Temple's bound for H₈⁷⁺ as a piece of the face-centred cubic lattice

Nuclei 1–8, each of charge 1, are fixed at (0,1,1), (0,2,0), (0,2,2), (1,1,0), (1,1,2), (2,0,0), (2,1,1) and (2,2,2), in units of 2.5/√2. An electron in ℝ³, at distances r₁, …, r₈ from them, has H = −½Δ − 1/r₁ − … − 1/r₈ in atomic units. We enclose its ground energy E from a trial function's mean ⟨H⟩ and variance σ².

Bounds are rounded outwards (lower ones down, upper ones up), and gaps come from the printed numbers. Each basis's ⟨H⟩ and Eckart's numerator are rounded up, and ρ and Eckart's denominator down.

The point group Cs makes the sites within {1,5}, {2,8} and {4,7} equivalent. The distances, which the sums use unrounded, are
site | to 1 | to 2 | to 3 | to 4 | to 5 | to 6 | to 7 | to 8 | others' charge/distance, summed | ⟨H⟩ in its 1s orbital
1 | 0 | 2.5 | 2.5 | 2.5 | 2.5 | 4.33 | 3.54 | 4.33 | 2.34 | −2.81
2 | 2.5 | 0 | 3.54 | 2.5 | 4.33 | 5 | 4.33 | 5 | 1.94 | −2.42
3 | 2.5 | 3.54 | 0 | 4.33 | 2.5 | 6.12 | 4.33 | 3.54 | 1.99 | −2.47
4 | 2.5 | 2.5 | 4.33 | 0 | 3.54 | 2.5 | 2.5 | 4.33 | 2.34 | −2.81
6 | 4.33 | 5 | 6.12 | 2.5 | 4.33 | 0 | 2.5 | 5 | 1.83 | −2.31

The ground state has no node, so the group leaves it unchanged, and all trial functions below are invariant too. If ρ is at most the next level of that symmetry, then ⟨(H−E)(H−ρ)⟩ ≥ 0, so E ≥ ⟨H⟩ − σ²/(ρ − ⟨H⟩) once ⟨H⟩ < ρ. Birman–Schwinger with N Sturmian shells on each of the 8 sites and a bounded tail certifies these floors under the first three such levels:
N | lowest | second | third | time
2 | −5.58 | −5.57 | −5.56 | 30 ms
4 | −3.37 | −3.17 | −3.01 | 50 ms
6 | −3.18 | −2.86 | −2.54 | 0.2 s
8 | −3.16 | −2.82 | −2.49 | 0.7 s
9 | −3.154 | −2.811 | −2.474 | 1.8 s
So take ρ = −2.82.

As a first trial function u, add up
e^(−0.1rᵢ²) + 10e^(−0.8rᵢ²) for i = 1,5;
−e^(−0.1rᵢ²) + 3e^(−0.8rᵢ²) for i = 2,8;
3e^(−0.8r₃²);
2e^(−0.1rᵢ²) + 10e^(−0.8rᵢ²) for i = 4,7;
−e^(−0.1r₆²) + 2e^(−0.8r₆²).
With T = −½Δ and V = T − H, normalized u has ⟨T⟩ = 0.435, ⟨V⟩ = 3.424, ‖Tu‖² = 0.696, 2⟨Tu,Vu⟩ = 3.872 and ⟨V²⟩ = 12.670. So ⟨H⟩ is in [−2.989, −2.988] and σ² = ‖Hu‖² − ⟨H⟩² ≈ 0.696 − 3.872 + 12.670 − 8.932, from unrounded integrals, is at most 0.562, which gives E ≥ −2.989 − 0.562/0.168 ≥ −6.34.

Now give each site Gaussians with exponents 0.02×2.5ʲ, j = 0–31 for s, 1–10 for p, 1–6 for d and 2–4 for f, and keep their combinations of that symmetry; the interval integrals take 27 s. Temple uses the Ritz vector, and Lehmann's bound is Temple's maximized over the basis, which grows in j or in angular momentum, whichever gives the smaller σ². The split is the percentage of σ² within 0.12 of a site, from 0.12 to 1.2, and beyond 1.2 (uncertified).
basis | size | ⟨H⟩ | σ² ≤ | split | Temple | Lehmann | its gap/(−E)
s, j≤3 | 20 | −3.017 | 0.432 | 28/49/23 | −5.21 | −5.14 | 67%
sp, j≤3 | 59 | −3.091 | 0.304 | 35/54/11 | −4.22 | −4.14 | 33%
sp, j≤6 | 113 | −3.141 | 0.200 | 83/14/3 | −3.77 | −3.67 | 17%
sp, j≤10 | 185 | −3.143 | 0.0465 | 83/5/12 | −3.29 | −3.28 | 4.4%
sp, j≤15 | 210 | −3.1430 | 0.0118 | 37/18/45 | −3.180 | −3.176 | 1.0%
spd, j≤15 | 336 | −3.1454 | 0.00459 | 91/4/5 | −3.160 | −3.159 | 0.43%
spd, j≤20 | 361 | −3.14549 | 0.000854 | 51/21/28 | −3.1482 | −3.1478 | 0.073%
spdf, j≤20 | 448 | −3.14554 | 0.000478 | 87/6/7 | −3.1471 | −3.1470 | 0.046%
spdf, j≤25 | 473 | −3.145542 | 0.000111 | 45/26/29 | −3.14589 | −3.14581 | 0.0085%
spdf, j≤31 | 503 | −3.145542 | 7.09×10⁻⁵ | 15/40/45 | −3.14576 | −3.14569 | 0.0047%
In the last row Temple's bound is 7.09×10⁻⁵/0.326 ≈ 0.00022 under ⟨H⟩, and beats the Sturmian floor −3.154.

Raising the top exponent from 18626 to 1.8×10⁶ divides σ² by 5.4 and lifts Temple's bound by 0.012, while the unrounded ⟨H⟩ moves by 9×10⁻⁹. A missing cusp costs variance in proportion to (charge × ψ)² at the site. The best ψ has |ψ| = 0.28 at {1,5}, |ψ| = 0.082 at {2,8}, |ψ| = 0.096 at {3}, |ψ| = 0.26 at {4,7} and |ψ| = 0.054 at {6}, which, counting every site, predicts shares of 49%, 4%, 3%, 43% and 1%; within 0.12 of the sites, the row spd, j≤15 has 49%, 4%, 3%, 43% and 1%.

Leaving out some of the 503 functions moves the two unrounded bounds as follows:
left out | ⟨H⟩ rises by | Lehmann falls by
j>10 | 7.6×10⁻⁶ | 0.11
exponents up to 0.05 | 5.9×10⁻⁷ | 1.1×10⁻⁵
p | 0.0025 | 0.034
d | 0.0012 | 0.0097
f | 5.1×10⁻⁵ | 0.00076
those on {1,5} | 0.022 | 0.034
those on {2,8} | 0.0018 | 0.019
those on {3} | 0.0011 | 0.0038
those on {4,7} | 0.017 | 0.020
those on {6} | 0.00037 | 0.0020

The second level's floor from N = 4, −3.17, is under E itself and can't serve as ρ. With ρ = −2.86 from N = 6, Temple's last gap would be 0.00025 in place of 0.00022. Lehmann's method with two levels under ρ = −2.48 gives E ≥ −3.14562. Its floor for the second level of this symmetry, with the second Ritz value, puts that level in [−2.79788, −2.79774], which is [0.34766, 0.34788] above E. By Eckart's inequality, at most (⟨H⟩ − E)/(ρ − E) ≤ 7.8×10⁻⁵/0.325 ≤ 0.00024 of the last Ritz vector's squared norm lies outside the true state. Altogether −3.14562 ≤ E ≤ −3.145542.